The best order of 7 unequal ions in a linear harmonic trap

7 classical particles move on the x axis: 2 of kind A (charge q = 1, trap energy x²), 3 of kind B (charge q = 1, trap energy 2x²), 1 of kind C (charge q = 3, trap energy 2x²) and 1 of kind D (charge q = 4, trap energy 1.5x²). A pair at distance r adds qq′/r. Find the order in the ground state, and enclose its energy E₀.

Bounds, including the cost of other orders, are rounded outwards (lower ones down, upper ones up), and the closest rival's energy down and its slack up. Percentages come from the printed bounds.

Clusters first. Write each trap energy as kx²/2. The k total 23, so Lagrange's identity bounds the trap energy below by Σ_pairs kk′r²/46, and each pair can be minimized alone.
pair | number | energy | best r | minimum
AA | 1 | (2/23)r² + 1/r | 1.792 | 0.8373
AB | 6 | (4/23)r² + 1/r | 1.422 | 1.0549
AC | 2 | (4/23)r² + 3/r | 2.051 | 2.1943
AD | 2 | (3/23)r² + 4/r | 2.484 | 2.4151
BB | 3 | (8/23)r² + 1/r | 1.129 | 1.3291
BC | 3 | (8/23)r² + 3/r | 1.628 | 2.7646
BD | 3 | (6/23)r² + 4/r | 1.972 | 3.0429
CD | 1 | (6/23)r² + 12/r | 2.844 | 6.3294
So E₀ ≥ 44.12. The sum of a triple's three such pair energies has the minimum (certified as below) ABA 3.085 (×3), AAC 5.710 (×1), AAD 6.065 (×1), ABB 3.704 (×6), ABC 6.227 (×6), ABD 6.657 (×6), CAD 11.506 (×2), BBB 4.449 (×1), BBC 7.326 (×3), BBD 7.790 (×3), CBD 12.304 (×3). Each pair lies in 5 triples, and dividing the total by 5 gives E₀ ≥ 46.05. The 35 clusters of 4, divided by 10, give 47.96. The 21 clusters of 5, divided by 10, give 49.75.

In a fixed order each pair energy is convex in x′ − x, so it lies above its tangent at trial positions, a constant force qq′/r². The particles then decouple. With G the net force on one from the others, minimizing kx²/2 − Gx gives E ≥ E_trial − Σ (kx − G)²/(2k) for that whole order. Take CABBBAD at −1.87, −0.96, −0.43, 0.04, 0.52, 1.08, 2.25. For each later particle, a row gives the distance, the pair energy and the force on that particle.
C₁ | 0.91, 3.296703, 3.623 | 1.44, 2.083333, 1.447 | 1.91, 1.570681, 0.822 | 2.39, 1.25523, 0.525 | 2.95, 1.016949, 0.345 | 4.12, 2.912621, 0.707
A₂ | 0.53, 1.886792, 3.56 | 1, 1, 1 | 1.48, 0.675676, 0.457 | 2.04, 0.490196, 0.24 | 3.21, 1.246106, 0.388
B₃ | 0.47, 2.12766, 4.527 | 0.95, 1.052632, 1.108 | 1.51, 0.662252, 0.439 | 2.68, 1.492537, 0.557
B₄ | 0.48, 2.083333, 4.34 | 1.04, 0.961538, 0.925 | 2.21, 1.809955, 0.819
B₅ | 0.56, 1.785714, 3.189 | 1.73, 2.312139, 1.336
A₆ | 1.17, 3.418803, 2.922
particle | G | kx | slack
C₁ | −7.469 | −7.48 | 1.5×10⁻⁵
A₂ | −2.022 | −1.92 | 0.0026
B₃ | −1.624 | −1.72 | 0.0012
B₄ | 0.265 | 0.16 | 0.0014
B₅ | 1.905 | 2.08 | 0.0038
A₆ | 2.216 | 2.16 | 0.00078
D₇ | 6.729 | 6.75 | 7.4×10⁻⁵
The rows' pair energies sum to 12.135517 + 5.29877 + 5.335081 + 4.854826 + 4.097853 + 3.418803, and the trap adds 17.589350. The minimum for CABBBAD is therefore in [52.7203, 52.7303].

trial for CABBBAD | lower | upper | gap/E₀
equal spacing 0.7 from −2, matched to the equilibrium | 23 | 57 | 64%
equilibrium rounded to 0.1 | 50.6 | 52.9 | 4.4%
equilibrium rounded to 0.01 | 52.7203 | 52.7303 | 0.019%
equilibrium rounded to 0.001 | 52.729477 | 52.729527 | 9.5×10⁻⁵%
Measured from the final upper bound, the cluster bounds leave 16%, 13%, 9.0% and 5.7%.

The closest rival, CBBBAAD, taken at −1.76, −0.79, −0.3, 0.16, 0.66, 1.2, 2.34, has the unbalanced forces 0.062, −0.061, −0.057, 0.241, −0.094, −0.085, 0.013, so it can't go below its energy less its slack, 53.152 − 0.013 = 53.139. Certifying all 210 orders (up to reflection) at their equilibria, in interval arithmetic, took 0.4 s. The table has the lowest 14 and the highest two.
rank | order | spacings | E, at least
1 | CABBBAD | 0.91, 0.53, 0.47, 0.47, 0.56, 1.17 | 52.729520
2 | CBBBAAD | 0.97, 0.49, 0.46, 0.49, 0.54, 1.14 | 53.151
3 | CBABBAD | 0.95, 0.47, 0.47, 0.47, 0.56, 1.16 | 53.392
4 | CAABBBD | 0.89, 0.51, 0.48, 0.46, 0.50, 1.24 | 53.441
5 | ACBBBAD | 0.93, 0.83, 0.48, 0.48, 0.57, 1.17 | 53.475
6 | CBBABAD | 0.96, 0.49, 0.46, 0.46, 0.56, 1.16 | 53.515
7 | CABBABD | 0.90, 0.53, 0.47, 0.47, 0.48, 1.23 | 53.517
8 | CABABBD | 0.90, 0.53, 0.46, 0.46, 0.50, 1.24 | 53.717
9 | ACABBBD | 0.92, 0.80, 0.49, 0.47, 0.50, 1.25 | 54.19
10 | CBABABD | 0.95, 0.47, 0.46, 0.47, 0.48, 1.22 | 54.20
11 | ACBBABD | 0.93, 0.83, 0.48, 0.48, 0.48, 1.23 | 54.27
12 | CBBAABD | 0.96, 0.48, 0.45, 0.46, 0.47, 1.22 | 54.35
13 | CBAABBD | 0.94, 0.46, 0.46, 0.45, 0.49, 1.23 | 54.43
14 | ACBABBD | 0.92, 0.82, 0.47, 0.46, 0.50, 1.24 | 54.47
209 | BAADCBB | 0.45, 0.46, 0.75, 1.07, 0.64, 0.51 | 70.74
210 | BACDABB | 0.46, 0.69, 1.08, 0.73, 0.42, 0.49 | 70.83
The first equilibrium's energy is at most 52.729521. So 52.729520 ≤ E₀ ≤ 52.729521, and the ground state is CABBBAD. Any inequivalent order costs at least 0.42 more, about 0.80% of E₀.